Three lower bounds compared for a Morse-like well

(a) A particle on the line has H = −d²/dx² + V with V = 4e^(−4x) + 2e^(−2x) − 4e^(−x) (ħ²/2m = 1). E₀ is its lowest energy. Bound E₀ by a solvable potential, by a factorization and by Temple's inequality.
(b) As in (a), with V = 4e^(−4x) + 2e^(−2x) − 10e^(−x).

Bounds are rounded outwards (lower ones down, upper ones up), and energy variances are rounded up. Gaps, percentages and ratios of misses come from the rounded numbers as printed.

(a) Put y = e^(−x) > 0, so that y′ = −y and V = 4y⁴ + 2y² − 4y.

The Morse potential V₀ = 121y²/25 − 121y/25 has levels eₙ = −(3/5 − n)² for n < 3/5, and a continuum from 0. Since
  V − V₀ + 1/25 = 4y⁴ − 71y²/25 + 21y/25 + 1/25 = (y − 1/2)²(4y² + 4y + 4/25) ≥ 0
min–max gives E₀ ≥ −9/25 − 1/25 = −2/5.

For real W(x), integrating ‖ψ′ + Wψ‖² by parts gives H = A†A + U, with A = d/dx + W and U = V + W′ − W². As A†A ≥ 0, E₀ ≥ inf U, and a number lies under U if the difference can be written with no negative term. With W = ky² + by + a, U = (4 − k²)y⁴ − 2bky³ + (−2ak − b² − 2k + 2)y² − (2ab + b + 4)y − a², and inf U is largest near a = 0.496, b = −1.82 and k = −1.16. For W = −23y²/20 − 73y/40 + 1/2,
  W′ = 23y²/10 + 73y/40 and W² = 529y⁴/400 + 1679y³/400 + 3489y²/1600 − 73y/40 + 1/4
  U = 1071y⁴/400 − 1679y³/400 + 3391y²/1600 − 7y/20 − 1/4
  U + 27/100 = (y − 2/3)²[(7569/3200)(y − 4/29)² + 999y²/3200] + y³/40 + 23y²/1600 ≥ 0
so E₀ ≥ −27/100 = −0.27.

Let E₁ be the bottom of the rest of the spectrum. The Morse potential V₀ = 9y² − 9y has levels eₙ = −(1 − n)² for n < 1, and a continuum from 0. Since
  V − V₀ = 4y⁴ − 7y² + 5y = y(y − 1)²(4y + 4) + 4y(y − 1/2)² + y² ≥ 0
min–max gives E₁ ≥ 0. If E₁ ≥ ρ, then (H − E₀)(H − ρ) ≥ 0, so a state of mean energy η < ρ and variance σ² gives Temple's bounds η − σ²/(ρ − η) ≤ E₀ ≤ η.

For ψ = φ = √y·e^(−3y), (H + 1/4)ψ = (4y⁴ − 7y² + 2y)φ. Averaging over the normalized φ², ⟨yⁿ⁺¹⟩/⟨yⁿ⟩ = (n + 1)/6, so ⟨y⟩ = 1/6, ⟨y²⟩ = 1/18, ⟨y³⟩ = 1/36, ⟨y⁴⟩ = 1/54, ⟨y⁵⟩ = 5/324, ⟨y⁶⟩ = 5/324 and ⟨y⁸⟩ = 35/1458. Then
  (ψ, (H + 1/4)ψ) = ⟨4y⁴ − 7y² + 2y⟩ = 2/27 − 7/18 + 1/3 = 1/54
  ‖(H + 1/4)ψ‖² = ⟨16y⁸ − 56y⁶ + 16y⁵ + 49y⁴ − 28y³ + 4y²⟩ = 280/729 − 70/81 + 20/81 + 49/54 − 7/9 + 2/9 = 173/1458
so η = −1/4 + 1/54 = −25/108 and σ² = 173/1458 − (1/54)² = 115/972. Thus E₀ ≥ −25/108 − (115/972)/(25/108) = −401/540 > −0.743.

So −0.270 ≤ E₀ ≤ −0.231, a gap of 15% of the binding energy. Numerically (uncertified) E₀ ≈ −0.2545. On the same scale the lower bounds −0.400, −0.270 and −0.743 miss it by 57%, 6.1% and 192%, and the upper by 9.2%. Here the factorization comes 0.1455/0.0155 ≈ 9.4 times closer than the solvable potential.

(b) Put y = e^(−x) > 0, so that y′ = −y and V = 4y⁴ + 2y² − 10y.

The Morse potential V₀ = 529y²/64 − 207y/16 has levels eₙ = −(7/4 − n)² for n < 7/4, and a continuum from 0. Since
  V − V₀ + 1/8 = 4y⁴ − 401y²/64 + 47y/16 + 1/8 = y(y − 3/4)²(4y + 6) + (31/64)(y − 14/31)² + 13/496 ≥ 0
min–max gives E₀ ≥ −49/16 − 1/8 = −51/16.

With W = ky² + by + a, U = (4 − k²)y⁴ − 2bky³ + (−2ak − b² − 2k + 2)y² − (2ab + b + 10)y − a², and inf U is largest near a = 1.54, b = −1.98 and k = −1.39. For W = −34y²/25 − 2y + 77/50,
  W′ = 68y²/25 + 2y and W² = 1156y⁴/625 + 136y³/25 − 118y²/625 − 154y/25 + 5929/2500
  U = 1344y⁴/625 − 136y³/25 + 3068y²/625 − 46y/25 − 5929/2500
  U + 327/125 = (y − 3/8)²[(1344/625)(y − 299/336)² + 1739/52500] + y/5000 + 11/40000 ≥ 0
so E₀ ≥ −327/125 = −2.616.

The Morse potential V₀ = 9y² − 27y/2 has levels eₙ = −(7/4 − n)² for n < 7/4, and a continuum from 0. Since
  V − V₀ + 7/50 = 4y⁴ − 7y² + 7y/2 + 7/50 = (y − 4/5)²(4y² + 32y/5 + 13/200) + (123/200)(y − 2/5)² ≥ 0
min–max gives E₁ ≥ −9/16 − 7/50 = −281/400 > −3/4.

For ψ = φ = y² e^(−4y), (H + 4)ψ = (4y⁴ − 14y² + 10y)φ. Averaging over the normalized φ², ⟨yⁿ⁺¹⟩/⟨yⁿ⟩ = (n + 4)/8, so ⟨y⟩ = 1/2, ⟨y²⟩ = 5/16, ⟨y³⟩ = 15/64, ⟨y⁴⟩ = 105/512, ⟨y⁵⟩ = 105/512, ⟨y⁶⟩ = 945/4096 and ⟨y⁸⟩ = 51975/131072. Then
  (ψ, (H + 4)ψ) = ⟨4y⁴ − 14y² + 10y⟩ = 105/128 − 35/8 + 5 = 185/128
  ‖(H + 4)ψ‖² = ⟨16y⁸ − 112y⁶ + 80y⁵ + 196y⁴ − 280y³ + 100y²⟩ = 51975/8192 − 6615/256 + 525/32 + 5145/128 − 525/8 + 125/4 = 22375/8192
so η = −4 + 185/128 = −327/128 and σ² = 22375/8192 − (185/128)² < 0.643. Thus E₀ ≥ −327/128 − 0.643/(−3/4 + 327/128) > −2.911.

So −2.616 ≤ E₀ ≤ −2.554, a gap of 2.5% of the zero-point energy (2.52). Numerically (uncertified) E₀ ≈ −2.5899. On the same scale the lower bounds −3.188, −2.616 and −2.911 miss it by 24%, 1.0% and 13%, and the upper by 1.4%. Here the factorization comes 0.3211/0.0261 ≈ 12 times closer than Temple's inequality.